Two electrons in an elliptic quantum dot

Two electrons in a trap with frequencies 1 and 1.5 have the relative Hamiltonian H = p² + ¼[x² + 2.25y²] + λ/r on ℝ², in oscillator units, with λ = 6. E₁ ≤ E₂ ≤ … are its singlet levels that are odd in x and odd in y.

Bounds, including ρ, are rounded outwards (lower ones down, upper ones up). Gaps come from the printed numbers.

At λ = 0, the levels (i + ½) + 1.5(j + ½), with i odd and j odd, begin with 3.75 at (1, 1), 5.75 at (3, 1), 6.75 at (1, 3), 7.75 at (5, 1), 8.75 at (3, 3) and 9.75 at (1, 5). The tangent 6/r ≥ 9/2.69 − 3r²/2.69³ takes 0.6165 off each squared trap frequency, leaving modes 0.6193 and 1.2781. So E₁ ≥ 6.191 from 3.3457 + 1.5 × 0.6193 + 1.5 × 1.2781 and E₂ ≥ 7.430 from 3.3457 + 3.5 × 0.6193 + 1.5 × 1.2781.

Trial functions are rᵏ sin lθ exp(−0.3r²), with θ the angle from the x axis and |l| ≤ k ≤ D. H sends rᵏ to (l² − k²)rᵏ⁻² + λrᵏ⁻¹ + (1.2k + 1.2)rᵏ + (0.2025 − 0.3125 cos²θ)rᵏ⁺², and between l = 2, 4 and 6, cos²θ has diagonal 1/2, 1/2, 1/2 and couplings 1/4 and 1/4.

Levels rise with λ, and if Eₙ₊₁ ≥ ρ, a state with mean η < ρ and variance σ² proves Eₙ ≥ η − σ²/(ρ − η). So start from E₆ ≥ 9.75, and raise λ while the Ritz value of E₅ (D = 28) stays under that.
λ | Ritz values just below η | η − σ²/(ρ − η) | from here on
2.7 | 5.07, 6.84, 7.88, 8.72 | 9.7009 − (1.8×10⁻¹⁶)/(9.75 − 9.7009) | E₅ ≥ 9.7
5.4 | 6.25, 7.87, 8.93 | 9.6521 − (4.8×10⁻¹⁶)/(9.7 − 9.6521) | E₄ ≥ 9.652

At λ = 6, take ρ = 9.652. On the lowest three Ritz vectors, each negative eigenvalue μ of H − ρ against (H − ρ)² gives one of Lehmann's lower bounds ρ + 1/μ, from E₃ down. E₁'s gap is relative to its Coulomb shift 2.74.
D | functions | E₃ | E₂ | E₁ | σ² for E₁ | gap | time
4 | 4 | [7.91, 9.38] | [7.23, 8.52] | [6.471, 6.525] | 0.10 | 2.0% | 8 ms
6 | 9 | [8.99, 9.19] | [8.02, 8.14] | [6.4930, 6.4956] | 0.0075 | 0.095% | 9 ms
8 | 16 | [9.140, 9.161] | [8.077, 8.089] | [6.49411, 6.49422] | 0.00033 | 0.0040% | 10 ms
12 | 36 | [9.158491, 9.158553] | [8.085426, 8.085449] | [6.494176947, 6.494177034] | 2.7×10⁻⁷ | 3.2×10⁻⁶% | 20 ms
For E₁ alone, ρ = 7.430 would have served too. E₁'s trial state has weights 0.9026, 0.0932, 0.0041, 0.0001 in l = 2, 4, 6, 8, and under 0.0001 in each other l.